Sturmian bounds for LiH₄⁶⁺ as a piece of the face-centred cubic lattice

Nuclei 1–5, of charges 1, 1, 1, 3, 1, are fixed at (0,0,0), (0,0,2), (1,0,1), (2,1,1) and (3,2,1), in units of 1/√2. An electron in ℝ³, at distances r₁, …, r₅ from them, has H = −½Δ − 1/r₁ − 1/r₂ − 1/r₃ − 3/r₄ − 1/r₅ in atomic units. We enclose its ground energy E.

Bounds are rounded outwards (lower ones down, upper ones up), and the ratios Mv/v up for E's lower bound and down for its upper one. Gaps and percentages of −E come from the printed bounds.

The point group Cs makes the sites within {1,2} equivalent. The table gives the distances Rᵢⱼ, the potential of the other charges Zⱼ, and ⟨H⟩ (rounded up) in each nucleus's own 1s orbital. Distances, overlaps and matrices are shown rounded, but used unrounded.
site | to 1 | to 2 | to 3 | to 4 | to 5 | Σ Zⱼ/Rᵢⱼ | 1s energy
1 | 0 | 1.41 | 1 | 1.73 | 2.65 | 3.82 | −3.79
3 | 1 | 1 | 0 | 1 | 2 | 5.50 | −4.61
4 | 1.73 | 1.73 | 1 | 0 | 1 | 3.15 | −7.63
5 | 2.65 | 2.65 | 2 | 1 | 0 | 4.26 | −3.90
Site 4 gives E ≤ −7.63, and merging all 7 units of charge gives E ≥ −24.5.

In the inner product of −½Δ + k²/2, k/rᵢ = Σₙ Pᵢₙ/n, where Pᵢₙ projects on the n² Sturmians of shell n about site i (hydrogen orbitals, all with exponent k). So H ≥ −k²/2 exactly when K = Σ ZᵢPᵢₙ/n is at most k (Birman–Schwinger). Past shell N, replacing 1/n by 1/(N+1) raises K and gives a lower bound on E, while replacing it by 0 gives an upper bound. As Σₙ Pᵢₙ = 1, either leaves a finite matrix.

For N = 1, K ≤ 3.5 + ½Σ ZᵢPᵢ₁, and that sum's nonzero eigenvalues are those of Mᵢⱼ = S(Rᵢⱼ)Zⱼ, with the overlap S(R) = (1+kR)e^(−kR). For a positive v, the top one lies between the least and greatest (Mv)ᵢ/vᵢ (Collatz–Wielandt). At k = 5.1, S(1) = 0.037, S(1.41) = 0.0061, S(1.73) = 0.0014 and the rest are under 0.0005. Here are M, with its columns summed over equivalent sites, and a v:
M | 1,2 | 3 | 4 | 5 | v | Mv/v
1 | 1.006 | 0.037 | 0.004 | <0.001 | 1 | 1.048
3 | 0.074 | 1 | 0.112 | <0.001 | 1 | 1.187
4 | 0.003 | 0.037 | 3 | 0.037 | 1 | 3.078
5 | <0.001 | <0.001 | 0.112 | 1 | 1 | 1.113
So K ≤ 3.5 + 3.078/2 ≤ 5.1, and E ≥ −13.005.
For the upper bound, K ≥ Σ ZᵢPᵢ₁. At k = 3.05, S(1) = 0.192, S(1.41) = 0.071, S(1.73) = 0.032, S(2) = 0.016 and S(2.65) = 0.0028. Here are M, with its columns summed over equivalent sites, and a v:
M | 1,2 | 3 | 4 | 5 | v | Mv/v
1 | 1.071 | 0.192 | 0.096 | 0.003 | 0 | –
3 | 0.384 | 1 | 0.575 | 0.016 | 1 | 3.317
4 | 0.064 | 0.192 | 3 | 0.192 | 4 | 3.095
5 | 0.006 | 0.016 | 0.575 | 1 | 1 | 3.317
So K reaches 3.095 ≥ 3.05, and E ≤ −4.65125.

More shells, with k tuned, give these bounds in interval arithmetic. Only functions invariant under Cs are needed, as the ground state is positive.
N | functions | tail 7/(N+1) | lower | upper | gap/(−E) | time
1 | 4 | 7/2 | −12.6 | −4.8 | 102% | 50 ms
2 | 17 | 7/3 | −9.54 | −5.58 | 52% | 40 ms
3 | 44 | 7/4 | −8.48 | −6.43 | 27% | 40 ms
4 | 90 | 7/5 | −8.07 | −7.00 | 14% | 40 ms
6 | 259 | 1 | −7.82 | −7.44 | 5.0% | 0.1 s
8 | 564 | 7/9 | −7.75 | −7.56 | 2.5% | 0.4 s
12 | 1742 | 7/13 | −7.701 | −7.637 | 0.84% | 4.2 s
From N = 8 to 12 the gap falls like N^−2.7. The upper bound passes site 4's −7.63 by N = 12. An uncertified Ritz calculation in 260 Gaussians gives −7.676.

A cut only misprices the weight beyond it. Here, uncertified, are the N = 12 trial state's weights ⟨Pᵢₙ⟩ in percent, the Gaussians' ⟨1/rᵢ⟩ = −∂E/∂Zᵢ, and the same derivative of the N = 2 lower bound.
site | n=1 | 2 | 3 | 4 | 5 | 6 | 7 | n>7 | ⟨1/rᵢ⟩ | at N=2
1 | 0.2 | 1.7 | 8.9 | 21.9 | 24.3 | 12.8 | 7.6 | 22.6 | 0.597 | 1.40
3 | 5.3 | 20.6 | 33.8 | 18.7 | 7.1 | 4.0 | 2.5 | 8.0 | 1.06 | 1.48
4 | 91.4 | 7.7 | 0.7 | 0.1 | 0.1 | <0.1 | <0.1 | <0.1 | 2.98 | 4.17
5 | 2.8 | 16.6 | 34.8 | 22.9 | 8.1 | 4.1 | 2.5 | 8.2 | 0.976 | 1.48
So ⟨−½Δ⟩ ≈ −7.676 + 2×0.597 + 1.06 + 3×2.98 + 0.976 ≈ 4.5. Cutting only some sites from 8 shells to 2 drops the lower bound from −7.744 to −8.796 for {1,2} (14% of −E), −7.974 for {5} (3.0%), −7.960 for {3} (2.8%) and −7.747 for {4} (0.039%).

Changing the charge of {1,2}, at N = 8:
charge | E
0.25 | [−6.826, −6.735]
0.5 | [−7.14, −7.00]
0.75 | [−7.44, −7.28]
1 | [−7.75, −7.56]
1.25 | [−8.06, −7.85]
1.5 | [−8.37, −8.14]
E is concave in it, with slope −2⟨1/r₁⟩. So the chords from 1 to 0.25 and 1.5 prove 0.48 ≤ ⟨1/r₁⟩ ≤ 0.810.